Which solvable potential comes closest to the Cornell potential for charmonium?

In the continuum in three dimensions, H = −0.625∇² + V(r), in GeV and GeV⁻¹, for two quarks of mass 1.6, with V(r) = −0.4/r + 0.2r. With n radial nodes, bound the levels (n = 0, ℓ = 0), (n = 0, ℓ = 1), (n = 0, ℓ = 2) and (n = 2, ℓ = 0) by pointwise comparison with solvable potentials. Errors, in brackets, are relative to the kinetic energy.

Bounds are rounded outwards (lower ones down, upper ones up). Errors and the gap come from the printed numbers.

Let U be V plus the centrifugal term. If U − W ≥ c everywhere, min–max puts each level above c plus W's level, and U − W ≤ c puts it below. Each c is proved in interval arithmetic, for rounded parameters. Only some of the forms tried are listed. On each side the last is the best, leaving aside any that barely improves on a simpler one. Errors are measured from the middle of the node count's interval.

For n = 0, ℓ = 0, U = −0.4/r + 0.2r, and a validated node count gives 0.4284 < E < 0.4285, with a kinetic energy near 0.333.
- The Coulomb form, W = 0.625[s(s − 1)/r² − b/r], has the level 0.625[−b²/(2n + 2s)²]. With s = 1 and b = 1.34: W = −0.8375/r and U − W ≥ 0.5916, tightest at r ≈ 1.5. Adding 0.625[−(1.34/2)²] ≈ −0.2806 gives E ≥ 0.311 (35%).
- The Pöschl–Teller form, W = 0.625[α²s(s − 1)/sinh²(αr) − α²b(b + 1) sech²(αr)], has the level 0.625[−α²(b − s − 2n)²] if b > s + 2n. With α = 0.49, s = 0.79 and b = 2.12: W = −0.02489536875/sinh²(0.49r) − 0.9925734 sech²(0.49r) and U − W ≥ 0.6399, tightest at r ≈ 0.53 and 2.4. Adding 0.625[−(0.49·1.33)²] ≈ −0.2654 gives E ≥ 0.374 (16%).
- From below, the search found no gain from moving s away from 1 in the Coulomb form.
- The oscillator form, W = 0.625[s(s − 1)/r² + b²r²], has the level 0.625[b(4n + 2s + 1)]. With s = 1 and b = 0.329: W = 0.067650625r² and U − W ≤ −0.0687, tightest at r ≈ 2.1. Adding 0.625[0.329·3] ≈ 0.6169 gives E ≤ 0.549 (36%).
- The trigonometric Rosen–Morse form, W = 0.625[s(s − 1)α²/sin²(αr) − bα cot(αr)], has the level 0.625[−b²/(2n + 2s)² + α²(n + s)²] inside a wall at π/α. With α = 0.58, s = 1.15 and b = 1.21: W = 0.036268125/sin²(0.58r) − 0.438625 cot(0.58r) and U − W ≤ 0.3577, tightest at r ≈ 0.72 and 2.7. Adding 0.625[0.667² − (1.21/2.3)²] ≈ 0.1051 gives E ≤ 0.463 (10%).
- From above, the search found no gain from moving s away from 1 in the oscillator form.
The gap is 27%. This is how far the two best curves lie from U:
r | 0.44 | 0.97 | 1.8 | 2.9 | 4.1
probability inside r | 2% | 15% | 51% | 86% | 98%
Pöschl–Teller, below | 0.014 | 0.042 | 0.019 | 0.015 | 0.153
trigonometric Rosen–Morse, above | 0.067 | 0.008 | 0.013 | 0.001 | 0.169

For n = 0, ℓ = 1, U = −0.4/r + 0.2r + 1.25/r², and a validated node count gives 0.83672 < E < 0.83673, with a kinetic energy near 0.380.
- Coulomb, with s = 2 and b = 2.98: W = 1.25/r² − 1.8625/r and U − W ≥ 1.0816, tightest at r ≈ 2.7. Adding 0.625[−(2.98/4)²] ≈ −0.3469 gives E ≥ 0.734 (27%).
- Pöschl–Teller, with α = 0.2, s = 1.75 and b = 7.04: W = 0.0328125/sinh²(0.2r) − 1.41504 sech²(0.2r) and U − W ≥ 1.52732, tightest at r ≈ 1.7 and 4.0. Adding 0.625[−(0.2·5.29)²] ≈ −0.69960 gives E ≥ 0.8277 (2.4%).
- Oscillator, with s = 2 and b = 0.244: W = 1.25/r² + 0.03721r² and U − W ≤ 0.134, tightest at r ≈ 3.2. Adding 0.625[0.244·5] ≈ 0.7625 gives E ≤ 0.897 (16%).
- Trigonometric Rosen–Morse, with α = 0.34, s = 2.45 and b = 2.97: W = 0.256668125/sin²(0.34r) − 0.631125 cot(0.34r) and U − W ≤ 0.6452, tightest at r ≈ 1.8 and 4.0. Adding 0.625[0.833² − (2.97/4.9)²] ≈ 0.2041 gives E ≤ 0.850 (3.5%).

For n = 0, ℓ = 2, U = −0.4/r + 0.2r + 3.75/r², and a validated node count gives 1.13357 < E < 1.13358, with a kinetic energy near 0.452.
- Coulomb, with s = 3 and b = 4.88: W = 3.75/r² − 3.05/r and U − W ≥ 1.456, tightest at r ≈ 3.6. Adding 0.625[−(4.88/6)²] ≈ −0.4134 gives E ≥ 1.042 (20%).
- Pöschl–Teller, with α = 0.14, s = 2.7 and b = 11.9: W = 0.0562275/sinh²(0.14r) − 1.8804975 sech²(0.14r) and U − W ≥ 2.16587, tightest at r ≈ 5.1. Adding 0.625[−(0.14·9.2)²] ≈ −1.03684 gives E ≥ 1.1290 (1.0%).
- Oscillator, with s = 3 and b = 0.21: W = 3.75/r² + 0.0275625r² and U − W ≤ 0.2592, tightest at r ≈ 4.1. Adding 0.625[0.21·7] ≈ 0.9188 gives E ≤ 1.178 (9.8%).
- Trigonometric Rosen–Morse, with α = 0.26, s = 3.69 and b = 4.88: W = 0.419377725/sin²(0.26r) − 0.793 cot(0.26r) and U − W ≤ 0.83848, tightest at r ≈ 2.6 and 4.9. Adding 0.625[0.9594² − (4.88/7.38)²] ≈ 0.30200 gives E ≤ 1.1405 (1.5%).

For n = 2, ℓ = 0, U = −0.4/r + 0.2r, and a validated node count gives 1.4810 < E < 1.4811, with a kinetic energy near 0.585.
- Pöschl–Teller, with α = 0.19, s = 0.73 and b = 9.08: W = −0.00444706875/sinh²(0.19r) − 2.0650644 sech²(0.19r) and U − W ≥ 1.8306, tightest at r ≈ 0.56 and 6.1. Adding 0.625[−(0.19·4.35)²] ≈ −0.4269 gives E ≥ 1.403 (13%).
- Oscillator, with s = 1 and b = 0.174: W = 0.0189225r² and U − W ≤ 0.4552, tightest at r ≈ 5.6. Adding 0.625[0.174·11] ≈ 1.1963 gives E ≤ 1.652 (29%).
- Trigonometric Rosen–Morse, with α = 0.3, s = 1.57 and b = 2.86: W = 0.050338125/sin²(0.3r) − 0.53625 cot(0.3r) and U − W ≤ 0.9671, tightest at r ≈ 0.88 and 6.6. Adding 0.625[1.071² − (2.86/7.14)²] ≈ 0.6166 gives E ≤ 1.584 (18%).

By these comparisons, the step from (n = 0, ℓ = 2) up to (n = 2, ℓ = 0) is between 0.26 and 0.46, which proves their order.